Effective mass along ∇y from the ground state's density, in a body-centred orthorhombic lattice with space group Imma

In the infinite continuum, H = −∇² + (∇²√ρ)/√ρ has ground state √ρ, where

ρ = 1 + 0.7 C₁ − 0.35 C₂
C₁ = cos x cos z
C₂ = sin y sin z

The coordinates are the phases of the reciprocal basis vectors, in which ∇² = ∂x² + 1.5∂y² + 2∂z². For small k along ∇y the lowest band is φ|k|². Bound φ = m/m*, which is also a mean-field condensate's superfluid fraction at this density.

Bounds are rounded outwards (lower ones down, upper ones up). Percentages come from the printed numbers.

For periodic u, the state √ρ exp(iκ(y + u)) has energy κ²J, where J = ⟨ρ|∇(y + u)|²⟩ is a mean over the cell. The best u is exact to order κ², so φ = min J/1.5. Subdividing the cell proves 0.21 ≤ ρ ≤ 1.79, so φ ≥ 0.21. By Cauchy–Schwarz, any conserved current also gives a lower bound. A uniform one gives φ ≥ 1/⟨1/ρ⟩ ≥ 0.81, and straight streamlines (Leggett) the mean of each line's harmonic mean, φ ≥ 0.96. At fixed y, ρ averages to 1, so no u(y) improves on φ ≤ 1.

Any u has a residual r = ∇·ρ∇(y + u), and correcting it would lower J by exactly ⟨r (−∇·ρ∇)⁻¹ r⟩. Replacing ρ there by its extremes puts the minimum between J − R/0.21 and J − R/1.79, where R = ⟨r (−∇²)⁻¹ r⟩. These four waves are needed, with −∇²f = tf:

wave | t | mean square
f₁ = cos y sin z | 3.5 | 1/4
f₂ = sin 2y | 6 | 1/2
f₃ = cos x cos y sin 2z | 10.5 | 1/8
f₄ = sin 2y cos 2z | 14 | 1/4

∇y·∇C₁ = 0 and ∇y·∇C₂ = 1.5 f₁. So u = 0 has r = −0.525 f₁ and R = 0.525²×(1/4)/3.5 ≈ 0.01969, giving 0.937 ≤ φ ≤ 0.993, which gains nothing from below. Next vary u in f₁.

−∇·(C₁∇f₁) = (11/4) f₃
−∇·(C₂∇f₁) = (3/4) f₂ − (7/4) f₄

With coefficient c₁, J = 1.5 + 0.2625 c₁ + 0.875 c₁². Near its minimum, u = −0.15 f₁ has J ≈ 1.48031 and
r = −0.039375 f₂ + 0.28875 f₃ + 0.091875 f₄.
Then R ≈ 0.00127 (78% from f₃, 12% from f₄ and the rest from f₂), so 0.9828 ≤ φ ≤ 0.9865. The best u has the symmetry of ∇y·∇ρ, and all such waves up to a cutoff give:

symmetrized waves in u | J/1.5 ≤ | φ ≥ | φ ≤ | width/(1 − φ) | time
1 with t ≤ 3.5 | 0.9869 | 0.9828 | 0.9865 | 26% | 0.9 ms
3 with t ≤ 7.5 | 0.9868 | 0.9830 | 0.9864 | 24% | 0.7 ms
7 with t ≤ 14 | 0.98595 | 0.98552 | 0.98590 | 2.7% | 5 ms
16 with t ≤ 22.5 | 0.98591 | 0.98563 | 0.98587 | 1.7% | 1 ms
37 with t ≤ 39.5 | 0.985833 | 0.985808 | 0.985831 | 0.16% | 6 ms
82 with t ≤ 67.5 | 0.9858261 | 0.9858246 | 0.9858260 | 0.0099% | 2 ms
182 with t ≤ 114.5 | 0.98582570 | 0.98582558 | 0.98582569 | 0.00078% | 8 ms

So 1.01437810 ≤ m*/m ≤ 1.01437823. Second order in ρ − 1 gives 1 − 0.01969/1.5, which is provably too high, by about 7.4% of 1 − φ. Along ∇x, φ lies in [0.9559, 0.9560], so that direction is heavier. Along ∇z, φ lies in [0.8899, 0.8900], so that direction is heavier.

Changing the modulation gives:

ρ | second order | certified φ
1 + 0.35 C₁ − 0.175 C₂ | 0.9967 | [0.9966, 0.9967]
1 − 0.35 C₂ | 0.9869 | [0.9866, 0.9867]
1 + 0.7 C₁ | 1 | 1